Inner projections for two particles on a sphere, with inverse-quartic repulsion

Two spin-½ fermions on the surface of a sphere in ℝ³ have H = −½(∇₁² + ∇₂²) + V, with V = 10/r⁴ along the chord r, for unit radius. E is the second level of symmetry ¹D°, whose states are functions of r times (x₁y₂ − x₂y₁)(z₁ − z₂) + (x₁z₂ − x₂z₁)(y₁ − y₂).

Bounds are rounded outwards (lower ones down, upper ones up). Gaps come from the printed numbers.

Write the state as f(r) times the free state with orbital momenta 1 and 2. On f, H = 4 + K + V, and means ⟨…⟩ have the weight r⁵(4 − r²) on [0, 2]. Here Krᵏ = ¼k(k + 8) rᵏ − k(k + 4) rᵏ⁻², so Kr = −5/r + (9/4)r, Kr² = −12 + 5r² and Kr³ = −21r + (33/4)r³. Its levels are 0, 5, 12, 21, … ⟨Krᵏ⟩ = 0 and ⟨r⟩ = 32/21 give ⟨r⁻¹⟩ = 24/35, ⟨r²⟩ = 12/5, ⟨r³⟩ = 128/33, ⟨r⁴⟩ = 32/5, ⟨r⁵⟩ = 1536/143, ⟨r⁶⟩ = 128/7, ⟨r⁷⟩ = 2048/65, ⟨r⁸⟩ = 384/7, ⟨r⁹⟩ = 8192/85 and ⟨r¹⁰⟩ = 512/3.

Schwarz's inequality gives V ≥ |g⟩⟨g|/⟨g²/V⟩ for any g. Choosing g = (K − ε)f makes this weaker repulsion solvable: it lifts as many of K's levels above ε as the quadratic form G = ⟨fg⟩ + ⟨g²/V⟩ has negative directions. Try f = 1 − (5/12)r², with Kf = 5 − (25/12)r² and 1/V = r⁴/10:
⟨f²⟩ = ⟨1 − (5/6)r² + (25/144)r⁴⟩ = 1 − 2 + 10/9 = 1/9
⟨r⁴f²⟩ = ⟨r⁴ − (5/6)r⁶ + (25/144)r⁸⟩ = 32/5 − 320/21 + 200/21 = 24/35.
So G = (12/175)(ε − 5)² − (1/9)(ε − 5), negative from 5.000 to 6.620. Hence E − 4 ≥ 6.620.

At ε = 9.145, one of two levels must be lifted:
f = 1 + 7.472r − 24.48r² + 11.7r³
g = −37.36/r + 284.615 − 297.21944r + 101.4696r² − 10.4715r³
⟨fg⟩ ≈ −46.593851
⟨g²/V⟩ ≈ 46.593578.
G ≈ −0.000273 < 0, so E − 4 ≥ 9.145. Bazley's projection on 2, 3, 4, 8 and 16 of K's eigenfunctions gives 7.809, 9.079, 9.1467, 9.15160 and 9.1524639.

Building f from the first n of 1, r, r², …, with Rayleigh–Ritz in the same, encloses E − 4. Gaps are relative to V's shift of this level, about 4.15.
n | lower | upper | gap | time
3 | 8.70 | 10.22 | 37% | 10 ms
4 | 9.145 | 9.158 | 0.31% | 10 ms
6 | 9.1520 | 9.1543 | 0.055% | 20 ms
8 | 9.15240 | 9.15253 | 0.0031% | 30 ms
12 | 9.1524651 | 9.1524671 | 4.8×10⁻⁵% | 70 ms
16 | 9.152465887 | 9.152465934 | 1.1×10⁻⁶% | 0.12 s
So 13.152465887 ≤ E ≤ 13.152465934.